# Completing a square for each off-diagonal term: 2 electrons in 3 orbitals of TiOCl₃⁻

TiOCl₃⁻, tetrahedral at the metal. Bond lengths in Å: Ti–O 1.64. We keep 2 electrons in 3 localized RHF/def2-SVP orbitals, and freeze the other 80. Filled in the mean field: 1 = π(Ti–O). Empty: 2 = d(Ti), 3 = π*(Ti–O).

H = Σ h_pq E_pq + ½ Σ (pq|rs) (E_pq E_rs − δ_qr E_ps), where E_pq = a†_p↑ a_q↑ + a†_p↓ a_q↓. It is defined by these rounded integrals, in units of 10 millihartree, with h_pq = h_qp and (pq|rs) = (qp|rs) = (rs|pq). Any others are zero.
h11 = −96, h22 = −39, h33 = −41, h13 = 12
(11|11) = 63, (11|22) = 33, (11|33) = 41, (22|22) = 60, (22|33) = 54, (33|33) = 57
(13|13) = 10, (23|23) = 2
(11|13) = −12, (22|13) = 9, (33|13) = 6
(12|23) = 1

Proved bounds are rounded outwards, the gaps between them come from the printed numbers, and a number after “at most” is rounded up. Means, estimates and other approximate numbers below are rounded one at a time, so a list of them can miss its exact total in the last digit, and one that shows as zero may just be small. The bounds and gains that are used to compare choices come from unrounded coefficients, so a proof with rounded ones can differ from them. Choices that are combined are tuned again together, so their gains do not simply add.

The aim is to bound the lowest energy E with one up and one down electron from below, by using the Cauchy–Schwarz inequality to trade every term that moves electrons for terms that only count them.

## A trial state

H is small enough to diagonalize numerically, so we use the ground state and its energy to choose a short trial state, allowing up to nine configurations and 30 determinants in all. For an upper bound, mix these configurations, where |↑0↓⟩ means a†_1↑ a†_3↓ acting on the vacuum, and so on:
φ1 = |200⟩
φ2 = |002⟩
φ3 = |↑0↓⟩ − |↓0↑⟩
The determinant |200⟩ has the energy −2·96 + 63 = −129. By the Slater–Condon rules, the lower triangle of ⟨φi|H + 129|φj⟩ is
φ1: 0
φ2: 10, 104
φ3: 0, 36, 86
Take ψ = 100 φ1 − 11 φ2 + 5 φ3. Then ⟨ψ|H + 129|ψ⟩ = −11226 and ⟨ψ|ψ⟩ = 10171, so E ≤ −129 − 11226/10171 ≤ −130.10.

## The terms to pay for

Write a1 = a_1↑ and b1 = a_1↓, x1 = a1†a1 and y1 = b1†b1 for their occupations, x1′ = 1 − x1, and so on. Let D be the part of H that is diagonal in these occupations. The ground state can be taken even or odd under reversing all spins. Then a term and its mirror image have the same mean, so we add their coefficients, and we average over each determinant and its mirror image. Measured from −129, D has the values
|200⟩ 0, |↑↓0⟩ 27, |↑0↓⟩ 33, |0↑↓⟩ 103, |002⟩ 104, |020⟩ 111

The amplitude of a single hop can depend on the other occupations. Wherever the hop can act, we can rewrite it by using x + x′ = 1 and the fixed numbers of electrons: the x add up to 1 and the y add up to 1. We choose the form whose pieces will be cheapest, which usually means factors that are rarely 1 in ψ:
a3†a1: 24 − 24 y1 + 16 x2 + 18 y2 + 12 y3 becomes 42 y2 + 36 y3

The rest of H is then Σ t (X + X†), with these terms.

| term | X | t | 2t ⟨X⟩ in ψ |
| --- | --- | --- | --- |
| 1 | a1†b3†b2a2 | 2 | 0.00 |
| 2 | a1†b3†b1a3 | 10 | 0.05 |
| 3 | a2†b3†b2a1 | 2 | 0.00 |
| 4 | a2†b3†b2a3 | 2 | 0.00 |
| 5 | a3†b3†b1a1 | 10 | −2.16 |
| 6 | a3†b3†b2a2 | 2 | 0.00 |
| 7 | y2a3†a1 | 42 | 0.00 |
| 8 | y3a3†a1 | 36 | −0.39 |

## Choosing how to factor each term

If X = ±A†B, and α and β are positive with αβ ≥ t², then
α A†A + β B†B + t (X + X†) = (αA ± tB)†(αA ± tB)/α + (β − t²/α) B†B ≥ 0.
So the term can be traded for −α A†A − β B†B, which is diagonal. In a state where these two have the means p and q, the best ratio is α/β = q/p, and the trade costs 2|t| √(pq). We want the factoring with the smallest pq, among those with at most two fermion operators in each factor. To estimate p and q, use ψ, adding 0.001 to the probability of every determinant, without normalizing again, so that none is free.

Term 1, a1†b3†b2a2:
(b3a1)†(b2a2): ⟨x1y3⟩ ≈ 0.003 and ⟨x2y2⟩ ≈ 0.001, which costs about 0.01
−(b2†a1)†(b3†a2): ⟨x1y2′⟩ ≈ 0.988 and ⟨x2y3′⟩ ≈ 0.002, which costs about 0.18
(a2†a1)†(b3†b2): ⟨x1x2′⟩ ≈ 0.989 and ⟨y2y3′⟩ ≈ 0.003, which costs about 0.22
(b2†b3)†(a1†a2): ⟨y2′y3⟩ ≈ 0.017 and ⟨x1′x2⟩ ≈ 0.003, which costs about 0.03
−(a2†b3)†(a1†b2): ⟨x2′y3⟩ ≈ 0.016 and ⟨x1′y2⟩ ≈ 0.002, which costs about 0.02
(a2†b2†)†(a1†b3†): ⟨x2′y2′⟩ ≈ 1.0040 and ⟨x1′y3′⟩ ≈ 0.0065, which costs about 0.32
Take (b3a1)†(b2a2).

Term 5, a3†b3†b1a1:
(b3a3)†(b1a1): ⟨x3y3⟩ ≈ 0.0129 and ⟨x1y1⟩ ≈ 0.9842, which costs about 2.25
−(b1†a3)†(b3†a1): ⟨x3y1′⟩ ≈ 0.0139 and ⟨x1y3′⟩ ≈ 0.9852, which costs about 2.34
(a1†a3)†(b3†b1): ⟨x1′x3⟩ ≈ 0.0174 and ⟨y1y3′⟩ ≈ 0.9886, which costs about 2.62
(b1†b3)†(a3†a1): ⟨y1′y3⟩ ≈ 0.0174 and ⟨x1x3′⟩ ≈ 0.9886, which costs about 2.62
−(a1†b3)†(a3†b1): ⟨x1′y3⟩ ≈ 0.0139 and ⟨x3′y1⟩ ≈ 0.9852, which costs about 2.34
(a1†b1†)†(a3†b3†): ⟨x1′y1′⟩ ≈ 0.016 and ⟨x3′y3′⟩ ≈ 0.987, which costs about 2.51
Take (b3a3)†(b1a1).

Term 7, y2a3†a1:
(b2a3)†(b2a1): ⟨x3y2⟩ ≈ 0.001 and ⟨x1y2⟩ ≈ 0.001, which costs about 0.08
−(a1†b2)†(a3†b2): ⟨x1′y2⟩ ≈ 0.002 and ⟨x3′y2⟩ ≈ 0.002, which costs about 0.17
(y2)†(a3†a1): ⟨y2⟩ ≈ 0.0030 and ⟨x1x3′⟩ ≈ 0.9886, which costs about 4.57
(a1†a3)†(y2): ⟨x1′x3⟩ ≈ 0.0174 and ⟨y2⟩ ≈ 0.0030, which costs about 0.61
Take (b2a3)†(b2a1).

Term 8, y3a3†a1:
(b3a3)†(b3a1): ⟨x3y3⟩ ≈ 0.0129 and ⟨x1y3⟩ ≈ 0.0035, which costs about 0.48
−(a1†b3)†(a3†b3): ⟨x1′y3⟩ ≈ 0.0139 and ⟨x3′y3⟩ ≈ 0.0045, which costs about 0.57
(y3)†(a3†a1): ⟨y3⟩ ≈ 0.01735 and ⟨x1x3′⟩ ≈ 0.98865, which costs about 9.43
(a1†a3)†(y3): ⟨x1′x3⟩ ≈ 0.0174 and ⟨y3⟩ ≈ 0.0174, which costs about 1.25
Take (b3a3)†(b3a1).

## Balancing the squares

Factor the other terms by the same rule. The bound will be the lowest value of what is left of D, so no determinant may be lowered too far. Each proof is tuned with a small margin for rounding and a slight preference for small α and β, which can lower its bound a little. With the ratios that suit ψ, |↑0↓⟩ would be left at about −12.3. Shifting the ratios numerically, to make the lowest value as high as possible, gives these.

| term | t | X | α A†A | β B†B | slack in ψ |
| --- | --- | --- | --- | --- | --- |
| 1 | 2 | (b3a1)†(b2a2) | 0.23 x1y3 | 18 x2y2 | 0.00 |
| 2 | 10 | (b3a1)†(b1a3) | 10 x1y3 | 10 x3y1 | 0.10 |
| 3 | 2 | (b3a2)†(b2a1) | 2 x2y3 | 2 x1y2 | 0.00 |
| 4 | 2 | (b3a2)†(b2a3) | 2 x2y3 | 2 x3y2 | 0.00 |
| 5 | 10 | (b3a3)†(b1a1) | 77.9 x3y3 | 1.29 x1y1 | 0.03 |
| 6 | 2 | (b3a3)†(b2a2) | 0.16 x3y3 | 25 x2y2 | 0.00 |
| 7 | 42 | (b2a3)†(b2a1) | 42 x3y2 | 42 x1y2 | 0.00 |
| 8 | 36 | (b3a3)†(b3a1) | 26.95 x3y3 | 48.1 x1y3 | 0.05 |

What is left of D is
|200⟩ −1.29, |↑↓0⟩ 5, |↑0↓⟩ −1.165, |0↑↓⟩ 79, |002⟩ −1.01, |020⟩ 68
Its lowest value gives E ≥ −129 − 1.29 = −130.29. That is at most 0.19 below the upper bound. The slacks in the table account for 0.18, and determinants that are left above the lowest for 0.00. Rounding accounts for the remaining 0.01.

## Looking for better squares

No ratios can do much better with these squares, because they can't rule out a mixture of determinants with about these probabilities, each including its mirror image, in which the terms lower the energy by as much as the squares allow:
|200⟩ 0.967, |↑0↓⟩ 0.017, |002⟩ 0.016, |020⟩ 0.000015
These are rounded, and any under 0.000001 are left out, so they may not add up to exactly 1.

A new square can help only if it rules that mixture out.
- Another factoring can help only if its pq is smaller for the mixture.
- Putting 1 = a†a + aa† between A† and B, for any spin orbital, gives factors with one more fermion operator, which lower fewer determinants.
- A square of two products lets its term lower the energy, whatever its sign in ψ. If the term doesn't really lower the energy, add a third product that cancels the other two on ψ. Its cross terms change other terms' coefficients.

For each term, we scan all the other factorings, and all the ways to insert 1 just once in its present factoring, to find which cost least for the mixture. We also scan the terms' factors for a third product that cancels well. The candidates are the most promising few of each kind, judged by their costs and by the terms' signs in ψ.

With the best unrounded ratios, the squares so far give about −130.27. Here are the candidates that the scan picks, with costs from the unrounded probabilities, and each with the rise from that when all the ratios are balanced again (computed, not proved).
1. Factor some of term 2 as −(b1†a1)†(b3†a3). Its cost for the mixture goes from 0.17 to 0.17. Rise: 0.00.
2. Square b3a1 + b1a3 + 0.91 b3a3 for term 2. That term's full cost for the mixture is 0.17, and it contributes 0.05 in ψ. Rise: 0.16.
3. Factor some of term 3 as −(a1†b3)†(a2†b2). Its cost for the mixture goes from 0.00 to 0.00. Rise: 0.00.
4. Square b3a3 + b2a2 + 2.2 b1a3 for term 6. That term's full cost for the mixture is 0.00, and it contributes 0.00 in ψ. Rise: 0.00.
5. Square b3a3 + b3a1 + 1.2 b1a3 for term 8. That term's full cost for the mixture is 0.84, and it contributes −0.39 in ψ. Rise: 0.16.
We add them in turn, largest rise first, and keep up to four that each gain more than 0.03 plus 6% of the gap to the upper bound, both alone and on top of those already kept. If together they close less than 15% of that gap, we keep none.
Take candidate 2, for a bound of about −130.11.

We scan again, and try five candidates, but none raises the bound by as much as 0.01 (computed, not proved).

## The improved proof

With |A|² = A†A, subtract
10|b3a1 + b1a3 + 0.91 b3a3|², which takes 10 x1y3 + 10 x3y1 + 8.281 x3y3 from D
That leaves t = 0 for term 2 and t = 17.8 for term 8.

| term | t | X | α A†A | β B†B | slack in ψ |
| --- | --- | --- | --- | --- | --- |
| 1 | 2 | (b3a1)†(b2a2) | 0.49 x1y3 | 8.2 x2y2 | 0.00 |
| 3 | 2 | (b3a2)†(b2a1) | 2 x2y3 | 2 x1y2 | 0.00 |
| 4 | 2 | (b3a2)†(b2a3) | 2 x2y3 | 2 x3y2 | 0.00 |
| 5 | 10 | (b3a3)†(b1a1) | 89.6 x3y3 | 1.12 x1y1 | 0.00 |
| 6 | 2 | (b3a3)†(b2a2) | 0.19 x3y3 | 22 x2y2 | 0.00 |
| 7 | 42 | (b2a3)†(b2a1) | 42 x3y2 | 42 x1y2 | 0.00 |
| 8 | 17.8 | (b3a3)†(b3a1) | 6.68 x3y3 | 47.5 x1y3 | 0.00 |

What is left of D is
|200⟩ −1.12, |↑↓0⟩ 5, |↑0↓⟩ −0.995, |0↑↓⟩ 79, |002⟩ −0.751, |020⟩ 80.8
Its lowest value gives E ≥ −129 − 1.12 = −130.12. That is at most 0.02 below the upper bound. The slacks in the table account for 0.00, the squares of three products for 0.00, and determinants that are left above the lowest for 0.01. Rounding accounts for the remaining 0.01.

## Result

So −130.12 ≤ E ≤ −130.10 is proved for this Hamiltonian. The window is 0.02 wide (about 0.20 millihartree), against the 1.1 by which the upper bound lies below the lowest determinant. Diagonalizing in floating point gives E ≈ −130.11, which isn't part of the proof.

# The same method for one N–H σ bond and one empty orbital of the singlet [B]N with its N–H3 and N–H4 bonds stretched to 1.40 Å

The singlet BH₂N (SMILES [B]N), with its N–H3 and N–H4 bonds stretched from 1.01 to 1.40 Å. We keep 2 electrons in 3 localized RHF/cc-pVDZ orbitals, and freeze the other 12. Filled in the mean field: 1 = σ(N–H3). Empty: 2 = p(B), 3 = σ*(N–H3). Only the repulsion integrals that round to at least 10 millihartree in size are kept, and the mean field of the others is included in h.

H = Σ h_pq E_pq + ½ Σ (pq|rs) (E_pq E_rs − δ_qr E_ps), where E_pq = a†_p↑ a_q↑ + a†_p↓ a_q↓. It is defined by these rounded integrals, in units of 5 millihartree, with h_pq = h_qp and (pq|rs) = (qp|rs) = (rs|pq). Any others are zero.
h11 = −248, h22 = −71, h33 = −147, h12 = −12, h13 = −11, h23 = 9
(11|11) = 120, (11|22) = 57, (11|33) = 114, (22|22) = 95, (22|33) = 53, (33|33) = 121
(12|12) = 4, (13|13) = 34, (23|23) = 2
(11|12) = 12, (11|13) = 11, (11|23) = 3, (22|12) = −6, (22|13) = 10, (33|12) = 12
(13|23) = 7

The aim is to bound the lowest energy E with one up and one down electron from below, by using the Cauchy–Schwarz inequality to trade every term that moves electrons for terms that only count them.

## A trial state

H is small enough to diagonalize numerically, so we use the ground state and its energy to choose a short trial state, allowing up to nine configurations and 30 determinants in all. For an upper bound, mix these configurations, where |↑0↓⟩ means a†_1↑ a†_3↓ acting on the vacuum, and so on:
φ1 = |200⟩
φ2 = |002⟩
φ3 = |↑0↓⟩ − |↓0↑⟩
φ4 = |020⟩
The determinant |200⟩ has the energy −2·248 + 120 = −376. By the Slater–Condon rules, the lower triangle of ⟨φi|H + 376|φj⟩ is
φ1: 0
φ2: 34, 203
φ3: 0, −22, 258
φ4: 4, 2, 0, 329
Take ψ = 100 φ1 − 16 φ2 − φ3 − φ4. Then ⟨ψ|H + 376|ψ⟩ = −57685 and ⟨ψ|ψ⟩ = 10259, so E ≤ −376 − 57685/10259 ≤ −381.62.

## The terms to pay for

The ground state can be taken even or odd under reversing all spins. Then a term and its mirror image have the same mean, so we add their coefficients, and we average over each determinant and its mirror image. Measured from −376, D has the values
|200⟩ 0, |↑0↓⟩ 95, |↑↓0⟩ 114, |002⟩ 203, |0↑↓⟩ 211, |020⟩ 329

The amplitude of a single hop can depend on the other occupations. Wherever the hop can act, we can rewrite it by using x + x′ = 1 and the fixed numbers of electrons: the x add up to 1 and the y add up to 1. We choose the form whose pieces will be cheapest, which usually means factors that are rarely 1 in ψ:
a2†a1: −24 + 24 y1 − 12 y2 + 10 x3 + 24 y3 becomes −36 y2
a3†a1: −22 + 22 y1 + 20 x2 + 20 y2 becomes −2 y2 − 22 y3
a3†a2: 18 + 6 x1 + 6 y1 becomes 24 y1 + 18 y2 + 18 y3

The rest of H is then Σ t (X + X†), with these terms.

| term | X | t | 2t ⟨X⟩ in ψ |
| --- | --- | --- | --- |
| 1 | a1†b2†b1a2 | 4 | 0.00 |
| 2 | a1†b3†b1a3 | 34 | 0.01 |
| 3 | a2†b2†b1a1 | 4 | −0.08 |
| 4 | a2†b3†b1a3 | 14 | 0.00 |
| 5 | a2†b3†b2a3 | 2 | 0.00 |
| 6 | a3†b3†b1a1 | 34 | −10.61 |
| 7 | a3†b3†b1a2 | 14 | 0.00 |
| 8 | a3†b3†b2a2 | 2 | 0.01 |
| 9 | y2a2†a1 | −36 | 0.00 |
| 10 | y2a3†a1 | −2 | 0.00 |
| 11 | y3a3†a1 | −22 | −0.07 |
| 12 | y1a3†a2 | 24 | 0.00 |
| 13 | y2a3†a2 | 18 | 0.00 |
| 14 | y3a3†a2 | 18 | 0.00 |

## Choosing how to factor each term

Term 2, a1†b3†b1a3:
(b3a1)†(b1a3): ⟨x1y3⟩ ≈ 0.001 and ⟨x3y1⟩ ≈ 0.001, which costs about 0.07
−(b1†a1)†(b3†a3): ⟨x1y1′⟩ ≈ 0.002 and ⟨x3y3′⟩ ≈ 0.002, which costs about 0.14
(a3†a1)†(b3†b1): ⟨x1x3′⟩ ≈ 0.97785 and ⟨y1y3′⟩ ≈ 0.97785, which costs about 66.49
(b1†b3)†(a1†a3): ⟨y1′y3⟩ ≈ 0.0281 and ⟨x1′x3⟩ ≈ 0.0281, which costs about 1.91
−(a3†b3)†(a1†b1): ⟨x3′y3⟩ ≈ 0.002 and ⟨x1′y1⟩ ≈ 0.002, which costs about 0.14
(a3†b1†)†(a1†b3†): ⟨x3′y1′⟩ ≈ 0.0042 and ⟨x1′y3′⟩ ≈ 0.0042, which costs about 0.29
Take (b3a1)†(b1a3).

Term 6, a3†b3†b1a1:
(b3a3)†(b1a1): ⟨x3y3⟩ ≈ 0.02595 and ⟨x1y1⟩ ≈ 0.97575, which costs about 10.82
−(b1†a3)†(b3†a1): ⟨x3y1′⟩ ≈ 0.02695 and ⟨x1y3′⟩ ≈ 0.97675, which costs about 11.03
(a1†a3)†(b3†b1): ⟨x1′x3⟩ ≈ 0.02805 and ⟨y1y3′⟩ ≈ 0.97785, which costs about 11.26
(b1†b3)†(a3†a1): ⟨y1′y3⟩ ≈ 0.02805 and ⟨x1x3′⟩ ≈ 0.97785, which costs about 11.26
−(a1†b3)†(a3†b1): ⟨x1′y3⟩ ≈ 0.02695 and ⟨x3′y1⟩ ≈ 0.97675, which costs about 11.03
(a1†b1†)†(a3†b3†): ⟨x1′y1′⟩ ≈ 0.02905 and ⟨x3′y3′⟩ ≈ 0.97885, which costs about 11.47
Take (b3a3)†(b1a1).

Term 11, y3a3†a1:
(b3a3)†(b3a1): ⟨x3y3⟩ ≈ 0.025954 and ⟨x1y3⟩ ≈ 0.001097, which costs about 0.23
−(a1†b3)†(a3†b3): ⟨x1′y3⟩ ≈ 0.0270 and ⟨x3′y3⟩ ≈ 0.0021, which costs about 0.33
(y3)†(a3†a1): ⟨y3⟩ ≈ 0.0281 and ⟨x1x3′⟩ ≈ 0.9779, which costs about 7.29
(a1†a3)†(y3): ⟨x1′x3⟩ ≈ 0.028 and ⟨y3⟩ ≈ 0.028, which costs about 1.23
Take (b3a3)†(b3a1).

Term 12, y1a3†a2:
(b1a3)†(b1a2): ⟨x3y1⟩ ≈ 0.001 and ⟨x2y1⟩ ≈ 0.001, which costs about 0.05
−(a2†b1)†(a3†b1): ⟨x2′y1⟩ ≈ 0.9769 and ⟨x3′y1⟩ ≈ 0.9768, which costs about 46.89
(y1)†(a3†a2): ⟨y1⟩ ≈ 0.9779 and ⟨x2x3′⟩ ≈ 0.0031, which costs about 2.64
(a2†a3)†(y1): ⟨x2′x3⟩ ≈ 0.02805 and ⟨y1⟩ ≈ 0.97785, which costs about 7.95
Take (b1a3)†(b1a2).

## Balancing the squares

Factor the other terms by the same rule. With the ratios that suit ψ, |002⟩ would be left at about −16.7. Shifting the ratios numerically, to make the lowest value as high as possible, gives these.

| term | t | X | α A†A | β B†B | slack in ψ |
| --- | --- | --- | --- | --- | --- |
| 1 | 4 | (b2a1)†(b1a2) | 4 x1y2 | 4 x2y1 | 0.00 |
| 2 | 34 | (b3a1)†(b1a3) | 34 x1y3 | 34 x3y1 | 0.01 |
| 3 | 4 | (b2a2)†(b1a1) | 261 x2y2 | 0.07 x1y1 | 0.02 |
| 4 | 14 | (b3a2)†(b1a3) | 43.9 x2y3 | 4.47 x3y1 | 0.00 |
| 5 | 2 | (b3a2)†(b2a3) | 2 x2y3 | 2 x3y2 | 0.00 |
| 6 | 34 | (b3a3)†(b1a1) | 201 x3y3 | 5.76 x1y1 | 0.02 |
| 7 | 14 | (b3a3)†(b1a2) | 1.34 x3y3 | 147 x2y1 | 0.03 |
| 8 | 2 | (b3a3)†(b2a2) | 0.19 x3y3 | 22 x2y2 | 0.01 |
| 9 | −36 | (b2a2)†(b2a1) | 37.7 x2y2 | 34.38 x1y2 | 0.00 |
| 10 | −2 | (b2a3)†(b2a1) | 3.1 x3y2 | 1.3 x1y2 | 0.00 |
| 11 | −22 | (b3a3)†(b3a1) | 4.18 x3y3 | 116 x1y3 | 0.05 |
| 12 | 24 | (b1a3)†(b1a2) | 12.08 x3y1 | 47.7 x2y1 | 0.00 |
| 13 | 18 | (b2a3)†(b2a2) | 27 x3y2 | 12 x2y2 | 0.00 |
| 14 | 18 | (b3a3)†(b3a2) | 1.09 x3y3 | 299 x2y3 | 0.03 |

What is left of D is
|200⟩ −5.83, |↑0↓⟩ −5.275, |↑↓0⟩ −5.19, |002⟩ −4.8, |0↑↓⟩ 22.5, |020⟩ −3.7
Its lowest value gives E ≥ −376 − 5.83 = −381.83. That is at most 0.21 below the upper bound. The slacks in the table account for 0.17, and determinants that are left above the lowest for 0.03. Rounding accounts for the remaining 0.01.

## Looking for better squares

No ratios can do much better with these squares, because they can't rule out a mixture of determinants with about these probabilities, each including its mirror image, in which the terms lower the energy by as much as the squares allow:
|200⟩ 0.970, |↑0↓⟩ 0.0019, |↑↓0⟩ 0.00049, |002⟩ 0.027, |0↑↓⟩ 0.00015, |020⟩ 0.00022
These are rounded, and any under 0.000001 are left out, so they may not add up to exactly 1.

With the best unrounded ratios, the squares so far give about −381.78. Here are the candidates that the scan picks, with costs from the unrounded probabilities, and each with the rise from that when all the ratios are balanced again (computed, not proved).
1. Square b3a1 + b1a3 − 0.13 b3a3 for term 2. That term's full cost for the mixture is 0.07, and it contributes 0.01 in ψ. Rise: 0.06.
2. Factor some of term 5 as (a3†a2)†(b3†b2). Its cost for the mixture goes from 0.00 to 0.00. Rise: 0.00.
3. Square b2a2 − b2a1 − 0.06 b3a3 for term 9. That term's full cost for the mixture is 0.02, and it contributes 0.00 in ψ. Rise: 0.00.
4. Factor some of term 10 as −(a1†b2)†(a3†b2). Its cost for the mixture goes from 0.00 to 0.00. Rise: 0.00.
5. Square b1a3 + b1a2 − 0.06 b3a3 for term 12. That term's full cost for the mixture is 0.02, and it contributes 0.00 in ψ. Rise: 0.00.
Take candidate 1, for a bound of about −381.72.

We scan again, and try five candidates, but none adds enough to keep. The best would raise the bound by about 0.02 (computed, not proved).

## The improved proof

With |A|² = A†A, subtract
34|b3a1 + b1a3 − 0.13 b3a3|², which takes 34 x1y3 + 34 x3y1 + 0.5746 x3y3 from D
That leaves t = 0 for term 2 and t = −13.16 for term 11.

| term | t | X | α A†A | β B†B | slack in ψ |
| --- | --- | --- | --- | --- | --- |
| 1 | 4 | (b2a1)†(b1a2) | 4 x1y2 | 4 x2y1 | 0.00 |
| 3 | 4 | (b2a2)†(b1a1) | 264 x2y2 | 0.07 x1y1 | 0.02 |
| 4 | 14 | (b3a2)†(b1a3) | 27.9 x2y3 | 7.03 x3y1 | 0.00 |
| 5 | 2 | (b3a2)†(b2a3) | 2 x2y3 | 2 x3y2 | 0.00 |
| 6 | 34 | (b3a3)†(b1a1) | 203 x3y3 | 5.7 x1y1 | 0.02 |
| 7 | 14 | (b3a3)†(b1a2) | 1.24 x3y3 | 159 x2y1 | 0.03 |
| 8 | 2 | (b3a3)†(b2a2) | 0.19 x3y3 | 22 x2y2 | 0.01 |
| 9 | −36 | (b2a2)†(b2a1) | 35.03 x2y2 | 37 x1y2 | 0.00 |
| 10 | −2 | (b2a3)†(b2a1) | 2.8 x3y2 | 1.43 x1y2 | 0.00 |
| 11 | −13.16 | (b3a3)†(b3a1) | 1.61 x3y3 | 108 x1y3 | 0.01 |
| 12 | 24 | (b1a3)†(b1a2) | 17.41 x3y1 | 33.1 x2y1 | 0.00 |
| 13 | 18 | (b2a3)†(b2a2) | 26.8 x3y2 | 12.09 x2y2 | 0.00 |
| 14 | 18 | (b3a3)†(b3a2) | 1.1 x3y3 | 296 x2y3 | 0.03 |

What is left of D is
|200⟩ −5.77, |↑0↓⟩ −5.22, |↑↓0⟩ −5.265, |002⟩ −4.7146, |0↑↓⟩ 32.25, |020⟩ −4.12
Its lowest value gives E ≥ −376 − 5.77 = −381.77. That is at most 0.15 below the upper bound. The slacks in the table account for 0.12, the squares of three products for 0.00, and determinants that are left above the lowest for 0.03.

## Result

So −381.77 ≤ E ≤ −381.62 is proved for this Hamiltonian. The window is 0.15 wide (about 0.75 millihartree), against the 5.62 by which the upper bound lies below the lowest determinant. Diagonalizing in floating point gives E ≈ −381.67, which isn't part of the proof.

# The same method for one N–H σ bond and one empty orbital of the singlet [B]N with its N–H3 and N–H4 bonds stretched to 1.70 Å

The singlet BH₂N (SMILES [B]N), with its N–H3 and N–H4 bonds stretched from 1.01 to 1.70 Å. We keep 2 electrons in 3 localized RHF/cc-pVDZ orbitals, and freeze the other 12. Filled in the mean field: 1 = σ(N–H3). Empty: 2 = p(B), 3 = σ*(N–H3). Only the repulsion integrals that round to at least 10 millihartree in size are kept, and the mean field of the others is included in h.

H = Σ h_pq E_pq + ½ Σ (pq|rs) (E_pq E_rs − δ_qr E_ps), where E_pq = a†_p↑ a_q↑ + a†_p↓ a_q↓. It is defined by these rounded integrals, in units of 5 millihartree, with h_pq = h_qp and (pq|rs) = (qp|rs) = (rs|pq). Any others are zero.
h11 = −205, h22 = −77, h33 = −141, h12 = −8, h13 = −11, h23 = 10
(11|11) = 98, (11|22) = 61, (11|33) = 98, (22|22) = 94, (22|33) = 52, (33|33) = 111
(12|12) = 4, (13|13) = 32, (23|23) = 3
(11|12) = 8, (11|13) = 11, (11|23) = 3, (22|12) = −6, (22|13) = 12, (22|23) = 2, (33|12) = 11, (33|13) = −2
(13|23) = 8

The aim is to bound the lowest energy E with one up and one down electron from below, by using the Cauchy–Schwarz inequality to trade every term that moves electrons for terms that only count them.

## A trial state

H is small enough to diagonalize numerically, so we use the ground state and its energy to choose a short trial state, allowing up to nine configurations and 30 determinants in all. For an upper bound, mix these configurations, where |↑0↓⟩ means a†_1↑ a†_3↓ acting on the vacuum, and so on:
φ1 = |200⟩
φ2 = |002⟩
φ3 = |↑0↓⟩ − |↓0↑⟩
φ4 = |↑↓0⟩ − |↓↑0⟩
φ5 = |0↑↓⟩ − |0↓↑⟩
The determinant |200⟩ has the energy −2·205 + 98 = −312. By the Slater–Condon rules, the lower triangle of ⟨φi|H + 312|φj⟩ is
φ1: 0
φ2: 32, 141
φ3: 0, −26, 192
φ4: 0, 16, 26, 190
φ5: 0, 20, 22, 2, 298
Take ψ = 100 φ1 − 23 φ2 − 3 φ3 + 2 φ4 + 2 φ5. Then ⟨ψ|H + 312|ψ⟩ = −76391 and ⟨ψ|ψ⟩ = 10563, so E ≤ −312 − 76391/10563 ≤ −319.23.

## The terms to pay for

The ground state can be taken even or odd under reversing all spins. Then a term and its mirror image have the same mean, so we add their coefficients, and we average over each determinant and its mirror image. Measured from −312, D has the values
|200⟩ 0, |↑0↓⟩ 64, |↑↓0⟩ 91, |002⟩ 141, |0↑↓⟩ 146, |020⟩ 252

The amplitude of a single hop can depend on the other occupations. Wherever the hop can act, we can rewrite it by using x + x′ = 1 and the fixed numbers of electrons: the x add up to 1 and the y add up to 1. We choose the form whose pieces will be cheapest, which usually means factors that are rarely 1 in ψ:
a2†a1: −16 + 16 y1 − 12 y2 + 6 x3 + 22 y3 becomes −28 y2 + 6 y3
a3†a1: −22 + 22 y1 + 24 x2 + 24 y2 − 4 y3 becomes 2 y2 − 26 y3
a3†a2: 20 + 6 x1 + 6 y1 + 4 y2 becomes 26 y1 + 24 y2 + 20 y3

The rest of H is then Σ t (X + X†), with these terms.

| term | X | t | 2t ⟨X⟩ in ψ |
| --- | --- | --- | --- |
| 1 | a1†b2†b1a2 | 4 | 0.00 |
| 2 | a1†b3†b1a3 | 32 | 0.05 |
| 3 | a2†b2†b1a1 | 4 | 0.00 |
| 4 | a2†b3†b1a3 | 16 | −0.02 |
| 5 | a2†b3†b2a3 | 3 | 0.00 |
| 6 | a3†b3†b1a1 | 32 | −13.94 |
| 7 | a3†b3†b1a2 | 16 | −0.14 |
| 8 | a3†b3†b2a2 | 3 | 0.00 |
| 9 | y2a2†a1 | −28 | 0.00 |
| 10 | y3a2†a1 | 6 | −0.01 |
| 11 | y2a3†a1 | 2 | 0.00 |
| 12 | y3a3†a1 | −26 | −0.34 |
| 13 | y1a3†a2 | 26 | −0.03 |
| 14 | y2a3†a2 | 24 | 0.00 |
| 15 | y3a3†a2 | 20 | −0.17 |

## Choosing how to factor each term

Term 2, a1†b3†b1a3:
(b3a1)†(b1a3): ⟨x1y3⟩ ≈ 0.0019 and ⟨x3y1⟩ ≈ 0.0019, which costs about 0.12
−(b1†a1)†(b3†a3): ⟨x1y1′⟩ ≈ 0.00323 and ⟨x3y3′⟩ ≈ 0.00323, which costs about 0.21
(a3†a1)†(b3†b1): ⟨x1x3′⟩ ≈ 0.951 and ⟨y1y3′⟩ ≈ 0.951, which costs about 60.86
(b1†b3)†(a1†a3): ⟨y1′y3⟩ ≈ 0.0543 and ⟨x1′x3⟩ ≈ 0.0543, which costs about 3.48
−(a3†b3)†(a1†b1): ⟨x3′y3⟩ ≈ 0.00323 and ⟨x1′y1⟩ ≈ 0.00323, which costs about 0.21
(a3†b1†)†(a1†b3†): ⟨x3′y1′⟩ ≈ 0.0056 and ⟨x1′y3′⟩ ≈ 0.0056, which costs about 0.36
Take (b3a1)†(b1a3).

Term 6, a3†b3†b1a1:
(b3a3)†(b1a1): ⟨x3y3⟩ ≈ 0.0511 and ⟨x1y1⟩ ≈ 0.9477, which costs about 14.08
−(b1†a3)†(b3†a1): ⟨x3y1′⟩ ≈ 0.05246 and ⟨x1y3′⟩ ≈ 0.94908, which costs about 14.28
(a1†a3)†(b3†b1): ⟨x1′x3⟩ ≈ 0.0543 and ⟨y1y3′⟩ ≈ 0.9509, which costs about 14.54
(b1†b3)†(a3†a1): ⟨y1′y3⟩ ≈ 0.0543 and ⟨x1x3′⟩ ≈ 0.9509, which costs about 14.54
−(a1†b3)†(a3†b1): ⟨x1′y3⟩ ≈ 0.05246 and ⟨x3′y1⟩ ≈ 0.94908, which costs about 14.28
(a1†b1†)†(a3†b3†): ⟨x1′y1′⟩ ≈ 0.05484 and ⟨x3′y3′⟩ ≈ 0.95146, which costs about 14.62
Take (b3a3)†(b1a1).

Term 12, y3a3†a1:
(b3a3)†(b3a1): ⟨x3y3⟩ ≈ 0.0511 and ⟨x1y3⟩ ≈ 0.0019, which costs about 0.51
−(a1†b3)†(a3†b3): ⟨x1′y3⟩ ≈ 0.05246 and ⟨x3′y3⟩ ≈ 0.00323, which costs about 0.68
(y3)†(a3†a1): ⟨y3⟩ ≈ 0.0543 and ⟨x1x3′⟩ ≈ 0.9509, which costs about 11.82
(a1†a3)†(y3): ⟨x1′x3⟩ ≈ 0.0543 and ⟨y3⟩ ≈ 0.0543, which costs about 2.82
Take (b3a3)†(b3a1).

Term 13, y1a3†a2:
(b1a3)†(b1a2): ⟨x3y1⟩ ≈ 0.0019 and ⟨x2y1⟩ ≈ 0.0014, which costs about 0.08
−(a2†b1)†(a3†b1): ⟨x2′y1⟩ ≈ 0.94955 and ⟨x3′y1⟩ ≈ 0.94908, which costs about 49.36
(y1)†(a3†a2): ⟨y1⟩ ≈ 0.95093 and ⟨x2x3′⟩ ≈ 0.00376, which costs about 3.11
(a2†a3)†(y1): ⟨x2′x3⟩ ≈ 0.0543 and ⟨y1⟩ ≈ 0.9509, which costs about 11.82
Take (b1a3)†(b1a2).

## Balancing the squares

Factor the other terms by the same rule. With the ratios that suit ψ, |↑0↓⟩ would be left at about −57.0. Shifting the ratios numerically, to make the lowest value as high as possible, gives these.

| term | t | X | α A†A | β B†B | slack in ψ |
| --- | --- | --- | --- | --- | --- |
| 1 | 4 | (b2a1)†(b1a2) | 4 x1y2 | 4 x2y1 | 0.01 |
| 2 | 32 | (b3a1)†(b1a3) | 32 x1y3 | 32 x3y1 | 0.11 |
| 3 | 4 | (b2a2)†(b1a1) | 162 x2y2 | 0.1 x1y1 | 0.09 |
| 4 | 16 | (b3a2)†(b1a3) | 61.9 x2y3 | 4.14 x3y1 | 0.01 |
| 5 | 3 | (b3a2)†(b2a3) | 3 x2y3 | 3 x3y2 | 0.00 |
| 6 | 32 | (b3a3)†(b1a1) | 132 x3y3 | 7.76 x1y1 | 0.02 |
| 7 | 16 | (b3a3)†(b1a2) | 2.54 x3y3 | 101 x2y1 | 0.03 |
| 8 | 3 | (b3a3)†(b2a2) | 0.32 x3y3 | 29 x2y2 | 0.02 |
| 9 | −28 | (b2a2)†(b2a1) | 42.9 x2y2 | 18.28 x1y2 | 0.01 |
| 10 | 6 | (b3a2)†(b3a1) | 23 x2y3 | 1.57 x1y3 | 0.00 |
| 11 | 2 | (b2a3)†(b2a1) | 2.9 x3y2 | 1.38 x1y2 | 0.00 |
| 12 | −26 | (b3a3)†(b3a1) | 10.65 x3y3 | 63.5 x1y3 | 0.25 |
| 13 | 26 | (b1a3)†(b1a2) | 10 x3y1 | 67.6 x2y1 | 0.00 |
| 14 | 24 | (b2a3)†(b2a2) | 23.32 x3y2 | 24.7 x2y2 | 0.01 |
| 15 | 20 | (b3a3)†(b3a2) | 2.12 x3y3 | 189 x2y3 | 0.00 |

What is left of D is
|200⟩ −7.86, |↑0↓⟩ −7.605, |↑↓0⟩ −7.13, |002⟩ −6.63, |0↑↓⟩ −7.06, |020⟩ −6.6
Its lowest value gives E ≥ −312 − 7.86 = −319.86. That is at most 0.63 below the upper bound. The slacks in the table account for 0.56, and determinants that are left above the lowest for 0.06. Rounding accounts for the remaining 0.01.

## Looking for better squares

No ratios can do much better with these squares, because they can't rule out a mixture of determinants with about these probabilities, each including its mirror image, in which the terms lower the energy by as much as the squares allow:
|200⟩ 0.925, |↑0↓⟩ 0.018, |↑↓0⟩ 0.0026, |002⟩ 0.053, |0↑↓⟩ 0.0012, |020⟩ 0.00056
These are rounded, and any under 0.000001 are left out, so they may not add up to exactly 1.

With the best unrounded ratios, the squares so far give about −319.78. Here are the candidates that the scan picks, with costs from the unrounded probabilities, and each with the rise from that when all the ratios are balanced again (computed, not proved).
1. Factor some of term 1 as (b1†b2)†(a1†a2). Its cost for the mixture goes from 0.01 to 0.02. Rise: 0.00.
2. Square b3a1 + b1a3 − 0.26 b3a3 for term 2. That term's full cost for the mixture is 0.57, and it contributes 0.05 in ψ. Rise: 0.39.
3. Square b2a2 − b2a1 + b1a2 for term 9. That term's full cost for the mixture is 0.05, and it contributes 0.00 in ψ. Rise: 0.00.
4. Factor some of term 11 as −(a1†b2)†(a3†b2). Its cost for the mixture goes from 0.00 to 0.01. Rise: 0.00.
5. Square b1a3 + b1a2 + 0.5 b3a2 for term 13. That term's full cost for the mixture is 0.18, and it contributes −0.03 in ψ. Rise: 0.00.
Take candidate 2, for a bound of about −319.39.

What can't be ruled out now is a mixture of determinants with about these probabilities, each including its mirror image, in which the terms lower the energy by as much as the squares allow:
|200⟩ 0.945, |↑0↓⟩ 0.0034, |↑↓0⟩ 0.0016, |002⟩ 0.049, |0↑↓⟩ 0.00078, |020⟩ 0.00050
These are rounded, and any under 0.000001 are left out, so they may not add up to exactly 1.

With the best unrounded ratios, the squares so far give about −319.39. Here are the candidates that the scan picks, with costs from the unrounded probabilities, and each with the rise from that when all the ratios are balanced again (computed, not proved).
1. Factor some of term 5 as −(b2†a2)†(b3†a3). Its cost for the mixture goes from 0.00 to 0.01. Rise: 0.00.
2. Square b3a3 + b2a2 + 0.23 b1a1 for term 8. That term's full cost for the mixture is 0.03, and it contributes 0.00 in ψ. Rise: 0.06.
3. Square b2a2 − b2a1 + b1a2 for term 9. That term's full cost for the mixture is 0.04, and it contributes 0.00 in ψ. Rise: 0.00.
4. Factor some of term 11 as −(a1†b2)†(a3†b2). Its cost for the mixture goes from 0.00 to 0.00. Rise: 0.00.
5. Square b1a3 + b1a2 + 0.5 b3a2 for term 13. That term's full cost for the mixture is 0.06, and it contributes −0.03 in ψ. Rise: 0.01.
Take candidate 2, for a bound of about −319.33.

We allow only two rounds, so we stop here.

## The improved proof

With |A|² = A†A, subtract
32|b3a1 + b1a3 − 0.26 b3a3|², which takes 32 x1y3 + 32 x3y1 + 2.1632 x3y3 from D
3|b3a3 + b2a2 + 0.23 b1a1|², which takes 3 x3y3 + 3 x2y2 + 0.1587 x1y1 from D
That leaves t = 0 for term 2, t = 3.31 for term 3, t = 31.31 for term 6, t = 0 for term 8 and t = −9.36 for term 12.

| term | t | X | α A†A | β B†B | slack in ψ |
| --- | --- | --- | --- | --- | --- |
| 1 | 4 | (b2a1)†(b1a2) | 4 x1y2 | 4 x2y1 | 0.01 |
| 3 | 3.31 | (b2a2)†(b1a1) | 184 x2y2 | 0.06 x1y1 | 0.06 |
| 4 | 16 | (b3a2)†(b1a3) | 33.8 x2y3 | 7.58 x3y1 | 0.00 |
| 5 | 3 | (b3a2)†(b2a3) | 3 x2y3 | 3 x3y2 | 0.00 |
| 6 | 31.31 | (b3a3)†(b1a1) | 137 x3y3 | 7.16 x1y1 | 0.00 |
| 7 | 16 | (b3a3)†(b1a2) | 1.99 x3y3 | 129 x2y1 | 0.01 |
| 9 | −28 | (b2a2)†(b2a1) | 43.9 x2y2 | 17.86 x1y2 | 0.01 |
| 10 | 6 | (b3a2)†(b3a1) | 12.7 x2y3 | 2.84 x1y3 | 0.00 |
| 11 | 2 | (b2a3)†(b2a1) | 2.8 x3y2 | 1.43 x1y2 | 0.00 |
| 12 | −9.36 | (b3a3)†(b3a1) | 1.74 x3y3 | 50.6 x1y3 | 0.01 |
| 13 | 26 | (b1a3)†(b1a2) | 17.34 x3y1 | 39 x2y1 | 0.00 |
| 14 | 24 | (b2a3)†(b2a2) | 21.58 x3y2 | 26.7 x2y2 | 0.01 |
| 15 | 20 | (b3a3)†(b3a2) | 1.76 x3y3 | 228 x2y3 | 0.00 |

What is left of D is
|200⟩ −7.3787, |↑0↓⟩ −7.18, |↑↓0⟩ −6.645, |002⟩ −6.6532, |0↑↓⟩ −6.44, |020⟩ −5.6
Its lowest value gives E ≥ −312 − 7.3787 = −319.3787. That is at most 0.15 below the upper bound. The slacks in the table account for 0.11, the squares of three products for 0.00, and determinants that are left above the lowest for 0.04.

## Result

So, rounding outwards, −319.38 ≤ E ≤ −319.23 is proved for this Hamiltonian. The window is 0.15 wide (about 0.75 millihartree), against the 7.23 by which the upper bound lies below the lowest determinant. Diagonalizing in floating point gives E ≈ −319.28, which isn't part of the proof.